Closed-form bounds for a C₂₁H₁₅ radical with four hexagons in the Hubbard model

The molecule is C₂₁H₁₅, with the SMILES [CH2]c1cccc(-c2c3ccccc3cc3ccccc23)c1. Its 21 carbons, numbered in that order, have one π orbital each, and the 24 bonds are 1–2–…–20, 2–21, 6–21, 7–20, 8–13 and 15–20. The Hamiltonian is H = −t Σ hᵢⱼ + U Σ nᵢ↑nᵢ↓, where hᵢⱼ = Σσ (c†ᵢσ cⱼσ + h.c.) hops along a bond. Here t = 1 and U = 8, so energies are in units of t.

We bracket E₀, the lowest energy of this finite lattice model with 21 π electrons, from the bond graph and its spectrum. Working figures are rounded, while bounds come from interval arithmetic.

Bounds are rounded outwards (lower ones down, upper ones up), and working figures to the nearest. Gaps and percentages come from the printed bounds, and a percentage after “at least” is rounded down.

The graph is bipartite, with the 11 atoms 1, 3, 5, 7, 9, 11, 13, 15, 17, 19 and 21 on one sublattice and 10 on the other, so by Lieb's theorem the ground state has spin 1/2. Its adjacency matrix A has one zero eigenvalue, and the others are ±x, where y = x² solves y¹⁰ − 24y⁹ + 242y⁸ − … + 112 = 0. So x = 2.5075, 2.1346, 2, 1.5982, 1.4142, 1.2132, 1 (three times) and 0.3605. Dropping the repulsion gives E₀ ≥ −2Σx ≥ −28.457.

At half filling the repulsion equals 4Σ(nᵢ − 1)². Give each atom all of its repulsion and half of each hop. Its d neighbours act as one orbital with hopping √d/2, so that star's lowest energy is 2 − √(4 + d). With one of degree 1, 13 of degree 2 and seven of degree 3, E₀ ≥ −0.2361 − 13×0.4495 − 7×0.6458 = −10.6002.

Langer and Mattis's bound splits H − 42 by spin, into two copies of Tσ + 2Σsᵢ(nᵢσ − ½), where Tσ is one spin's hopping and sᵢ = 2nᵢ,−σ − 1 = ±1 is conserved. With s the diagonal matrix of those signs, each is at least −½tr√(A² + 4 − 2(As + sA)). Changing sign on one sublattice reverses only the last term, so by concavity it can be dropped:
E₀ ≥ 42 − tr√(A² + 4) ≈ 42 − 2(3.2074 + 2.9252 + 2.8284 + 2.5601 + 2.4495 + 2.3392 + 3×2.2361 + 2.0322) − 2 = −10.1006, and the certified bound is E₀ ≥ −10.101.

For upper bounds, let the two spins fill the negative levels of −A with opposite staggered potentials ±Δ. At Δ = 3.7, with ω = √(x² + Δ²), each eigenvalue ±x contributes −x²/ω to the hopping energy and Δ/ω to the total staggered moment.

x | eigenvalues | ω | x²/ω | Δ/ω
2.5075 | 2 | 4.4696 | 1.4067 | 0.8278
2.1346 | 2 | 4.2716 | 1.0667 | 0.8662
2.0000 | 2 | 4.2059 | 0.9510 | 0.8797
1.5982 | 2 | 4.0304 | 0.6337 | 0.9180
1.4142 | 2 | 3.9611 | 0.5049 | 0.9341
1.2132 | 2 | 3.8938 | 0.3780 | 0.9502
1.0000 | 6 | 3.8328 | 0.2609 | 0.9654
0.3605 | 2 | 3.7175 | 0.0350 | 0.9953
0.0000 | 1 | 3.7000 | 0.0000 | 1.0000

The hopping energy is −11.5174, and the moment per atom is m = 0.93024. Each atom's double occupancy is (1 − mᵢ²)/4, and uneven moments only lower the total, so this spin-density wave's repulsion is at most 42(1 − m²) ≈ 5.6554, and E₀ ≤ −5.861. A self-consistent unrestricted determinant reaches −5.871, with |n↑ − n↓| = 0.97 (1), 0.94 (3, 4, 5, 9, 10, 11, 12, 14, 16, 17, 18, 19, 21) and 0.91 (2, 6, 7, 8, 13, 15, 20) on the atoms in brackets.

A product of singlets puts the six-electron ground state on the hexagons {2, 3, 4, 5, 6, 21}, {8, 9, 10, 11, 12, 13} and {15, 16, 17, 18, 19, 20} (at most −2.0481 each), and leaves one electron on each of atoms 1, 7 and 14. The other six bonds average to zero, so E₀ ≤ −6.144.

With the product of singlets, −10.101 ≤ E₀ ≤ −6.144, a gap of 64% of that state's binding energy from separate atoms. A matrix-product state of bond dimension 200 reaches −7.544, so at least 35% of that gap is on the upper side. Redoing the closed-form constructions at other U gives:

U | E₀ ≥ | ≤ spin-density wave | ≤ product of singlets | gap to the best of these
0.5 | −26.101 | −25.837 | −21.825 | 1.0%
1 | −24.017 | −23.227 | −19.803 | 3.4%
2 | −20.537 | −18.108 | −16.228 | 13%
4 | −15.577 | −11.016 | −11.006 | 41%
16 | −5.686 | −2.982 | −3.180 | 79%